Is the CCSD density matrix that of any state? H₂CNCCH with C2–N at 1.9 Å, (8e, 8o)

The model geometry is planar Cs, with these bond lengths in Å: C1–N 1.26; C2–N 1.30; C2–C3 1.21; C1–H1 1.08; C1–H2 1.09; C3–H3 1.05. Angles: N–C2–C3 180°, C2–C3–H3 180°, C2–N–C1 130°, H1–C1–N 118°, H2–C1–N 125°. Dihedral: C2–N–C1–H1 180°. From there C2–N is set to 1.9 Å, the pieces moving rigidly. H is the Coulomb Hamiltonian of 8 electrons in the 8 natural orbitals of a ¹A′ CASSCF/cc-pVDZ solution, with 10 inner orbitals (10 a′) kept full. This finite model is defined by its integrals in double precision, and its lower bounds say nothing about the continuum.

Orbitals (Cs labels; main atomic weights):
1 (a″): π(C2–C3); C2 2p 49%, C3 2p 48%
2 (a′): in-plane π(C2–C3); C3 2p 50%, C2 2p 49%
3 (a″): π(C1–N); N 2p 52%, C1 2p 44%
4 (a′): σ(C2–N); N 2p 47%, C2 2p 28%
5 (a′): σ*(C2–N); N 2p 42%, C2 2p 25%, C2 2s 22%
6 (a″): π*(C1–N); C1 2p 53%, N 2p 42%
7 (a″): π*(C2–C3); C2 2p 50%, C3 2p 47%
8 (a′): in-plane π*(C2–C3); C2 2p 51%, C3 2p 48%

The determinant Φ with occupations |22220000⟩ lies at −169.5847 hartree. E is H's lowest singlet eigenvalue, in millihartree (mEh) from there, and −E will be called the correlation energy. Which positivity conditions do the CCSD moments break, and does that take the CCSD energy below E?

Energy bounds are rounded outwards (lower ones down, upper ones up), and the Hartree–Fock, MP2, CCSD and CCSD(T) energies towards E. The bounds' gaps, and the percentages that follow, come from the printed numbers.

⟨H⟩ is linear in the one- and two-electron density matrices (the moments), so its minimum under conditions that every state obeys is a lower bound, here certified in interval arithmetic. The minimizing moments are called the optimum. With annihilators a, occupations n = a†a and their total N, ⟨B†B⟩ ≥ 0 for any linear combination B of monomials aa (D), a†a† (Q) or a†a (G). For aaa (T1) or a†aa (T2), the three-electron terms cancel in ⟨B†B + BB†⟩ ≥ 0. The moments are spin-invariant, and obey the sum rules ⟨X(N − 8)⟩ = ⟨XS_z⟩ = 0 for X = 1 or a†a.

Full CI (900 ¹A′ functions) gives a state Ψ with the leading weights |22220000⟩ 0.840, |22202000⟩ 0.042, |22020200⟩ 0.033, |11220011⟩ 0.017, |20220002⟩ 0.015, |02220020⟩ 0.013. Ψ proves E ≤ −163.526 and is numerically exact, so a lower bound's gap to that is its own slack. MP2, CCSD (iterated from the CISD amplitudes) and CCSD(T) are floating-point values for the same H, on the restricted Hartree–Fock solution that Φ relaxes to. Its HOMO–LUMO gap is 0.58 hartree. In mEh from Φ, it lies at −0.302, MP2 at −117.796, CCSD at −162.136 and CCSD(T) at −162.556.

The CCSD moments are symmetrized matrix elements between its left (Λ) and right states. They obey the sum rules and give its energy, but since the two states differ, squares need not be positive. Like the optima, they are uncertified. In this selection, n with no arrow counts both spins, and S is an orbital's spin.
rounded mean of | Ψ | CCSD | DQG+T1+T2 | DQG
n₁ | 1.932 | 1.934 | 1.929 | 1.917
n₂ | 1.932 | 1.934 | 1.929 | 1.918
n₃ | 1.911 | 1.912 | 1.910 | 1.903
n₄ | 1.882 | 1.882 | 1.881 | 1.869
n₅ | 0.118 | 0.118 | 0.119 | 0.136
n₆ | 0.089 | 0.088 | 0.090 | 0.098
n₇, n₈ | 0.068 | 0.066 | 0.071 | 0.079
a†₅↑a†₅↓a₄↓a₄↑ | −0.211 | −0.211 | −0.211 | −0.222
a†₆↑a†₆↓a₃↓a₃↑ | −0.189 | −0.189 | −0.189 | −0.200
a†₈↑a†₈↓a₂↓a₂↑ | −0.131 | −0.130 | −0.132 | −0.144
S₂·S₈ | −0.013 | −0.012 | −0.013 | −0.015
S₁·S₇ | −0.012 | −0.011 | −0.012 | −0.014

An eigenvalue is the least value of a condition's mean square over B with coefficients of norm 1. For the CCSD moments:
condition | eigenvalue | its operator B
D | −0.00053 | 0.74 a₅↓a₅↑ − 0.41 a₇↓a₇↑ − 0.38 a₈↓a₈↑ − 0.24 a₆↓a₆↑ + 0.16 a₄↓a₄↑ + …
Q | −0.00053 | 0.72 a†₄↑a†₄↓ − 0.46 a†₁↑a†₁↓ − 0.41 a†₂↑a†₂↓ − 0.20 a†₃↑a†₃↓ + 0.16 a†₅↑a†₅↓ + …
G | −0.00073 | 0.46 a†₃↑a₆↑ + 0.46 a†₃↓a₆↓ − 0.46 a†₄↑a₅↑ − 0.46 a†₄↓a₅↓ − 0.14 a†₁↑a₇↑ + …
T1 | above −10⁻⁵ | –
T2 | −0.0010 | 0.53 n₅↑a₄↑ + 0.52 n₅↓a₄↑ − 0.31 a†₄↓a₅↓a₅↑ − 0.27 n₄↓a₄↑ + 0.15 a†₈↓a₅↓a₂↑ + …

CCSD violates D, for example on orbitals 2 [in-plane π(C2–C3)], 7 [π*(C2–C3)] and 8 [in-plane π*(C2–C3)]. Take B₁ = a₂↓a₂↑, B₂ = a₈↓a₈↑ and B₃ = a₇↓a₇↑.
rounded mean of | Ψ | CCSD
B₁†B₁ = n₂↑n₂↓ | 0.95105 | 0.95216
B₂†B₂ = n₈↑n₈↓ | 0.01926 | 0.01802
B₃†B₃ = n₇↑n₇↓ | 0.01819 | 0.01691
B₁†B₂ = a†₂↑a†₂↓a₈↓a₈↑ | −0.13079 | −0.12987
B₁†B₃ = a†₂↑a†₂↓a₇↓a₇↑ | −0.01607 | −0.01597
B₂†B₃ = a†₈↑a†₈↓a₇↓a₇↑ | 0.00443 | 0.00455
For B = 2B₁ + 15B₂ − 2B₃, the last column gives ⟨B†B⟩ = 4×0.95216 + 225×0.01802 + 4×0.01691 − 60×0.12987 + 8×0.01597 − 60×0.00455 = −0.00666, against 0.22582 in Ψ.

CCSD violates Q, for example on orbitals 1 [π(C2–C3)], 4 [σ(C2–N)], 5 [σ*(C2–N)] and 7 [π*(C2–C3)]. Take B₁ = a†₅↑a†₇↓, B₂ = a†₅↓a†₇↑ and B₃ = a†₁↑a†₄↓.
rounded mean of | Ψ | CCSD
B₁†B₁ = (1−n₅↑)(1−n₇↓) = 1 − n₅↑ − n₇↓ + n₅↑n₇↓ | 0.91266 | 0.91203
B₂†B₂ = (1−n₅↓)(1−n₇↑) = 1 − n₅↓ − n₇↑ + n₅↓n₇↑ | 0.91266 | 0.91203
B₃†B₃ = (1−n₁↑)(1−n₄↓) = 1 − n₁↑ − n₄↓ + n₁↑n₄↓ | 0.00556 | 0.00372
B₁†B₂ = a₇↓a₅↑a†₅↓a†₇↑ = a†₅↓a†₇↑a₇↓a₅↑ | −0.00343 | −0.00365
B₁†B₃ = a₇↓a₅↑a†₁↑a†₄↓ = a†₁↑a†₄↓a₇↓a₅↑ | 0.04122 | 0.04269
B₂†B₃ = a₇↑a₅↓a†₁↑a†₄↓ = a†₁↑a†₄↓a₇↑a₅↓ | −0.04154 | −0.04072
For B = B₁ − B₂ − 21B₃, the last column gives ⟨B†B⟩ = 0.91203 + 0.91203 + 441×0.00372 + 2×0.00365 − 42×0.04269 − 42×0.04072 = −0.03134, against 0.80822 in Ψ.

CCSD violates G, for example on orbitals 3 [π(C1–N)], 4 [σ(C2–N)], 5 [σ*(C2–N)], 6 [π*(C1–N)] and 8 [in-plane π*(C2–C3)]. Take B₁ = a†₈↑a₃↓, B₂ = a†₅↑a₃↓ and B₃ = a†₄↑a₆↓.
rounded mean of | Ψ | CCSD
B₁†B₁ = n₃↓(1−n₈↑) = n₃↓ − n₃↓n₈↑ | 0.923439 | 0.923345
B₂†B₂ = n₃↓(1−n₅↑) = n₃↓ − n₃↓n₅↑ | 0.900990 | 0.898672
B₃†B₃ = (1−n₄↑)n₆↓ = n₆↓ − n₄↑n₆↓ | 0.004088 | 0.001388
B₁†B₂ = −n₃↓a†₅↑a₈↑ | −0.000216 | 0.000042
B₁†B₃ = a†₃↓a₈↑a†₄↑a₆↓ = −a†₃↓a†₄↑a₈↑a₆↓ | −0.006437 | −0.006172
B₂†B₃ = a†₃↓a₅↑a†₄↑a₆↓ = a†₃↓a†₄↑a₆↓a₅↑ | 0.035442 | 0.034875
For B = B₁ − 5B₂ + 126B₃, the last column gives ⟨B†B⟩ = 0.923345 + 25×0.898672 + 15876×0.001388 − 10×0.000042 − 252×0.006172 − 1260×0.034875 = −0.072231, against 42.072393 in Ψ.

The lower bounds L are:
conditions | L | gap over −E | seconds
DQ | −1616.562 | 889% | 0.3
DQG | −179.614 | 9.8% | 0.3
DQG+T1 | −169.311 | 3.5% | 0.8
DQG+T1+T2 | −164.866 | 0.82% | 6.1
Each comes with an identity ⟨H⟩ − L = a sum of squares, which holds for any moments that obey the sum rules. Split by condition, the certificates found give, in mEh:
certificate | moments | D | Q | G | T1 | T2 | rounding | ⟨H⟩ − L
DQ | Ψ | 814.415 | 638.621 | – | – | – | 0.000 | 1453.036
DQ | CCSD | 816.349 | 638.077 | – | – | – | 0.000 | 1454.426
DQG | Ψ | 1.584 | 1.841 | 12.662 | – | – | 0.001 | 16.088
DQG | CCSD | 1.552 | 1.747 | 14.179 | – | – | 0.000 | 17.478
DQG+T1 | Ψ | 0.715 | 0.203 | 3.220 | 1.646 | – | 0.001 | 5.785
DQG+T1 | CCSD | 0.005 | 0.046 | 5.389 | 1.734 | – | 0.001 | 7.175
DQG+T1+T2 | Ψ | 0.024 | 0.024 | 0.677 | 0.001 | 0.613 | 0.001 | 1.340
DQG+T1+T2 | CCSD | −0.010 | −0.012 | 1.994 | 0.001 | 0.756 | 0.001 | 2.730

CCSD is at least 1.390 mEh above E (about 0.85% of −E), although no state has its moments. CCSD(T) is at least 0.970 mEh above E (about 0.59% of −E). MP2 is at least 45.730 mEh above E (about 28% of −E).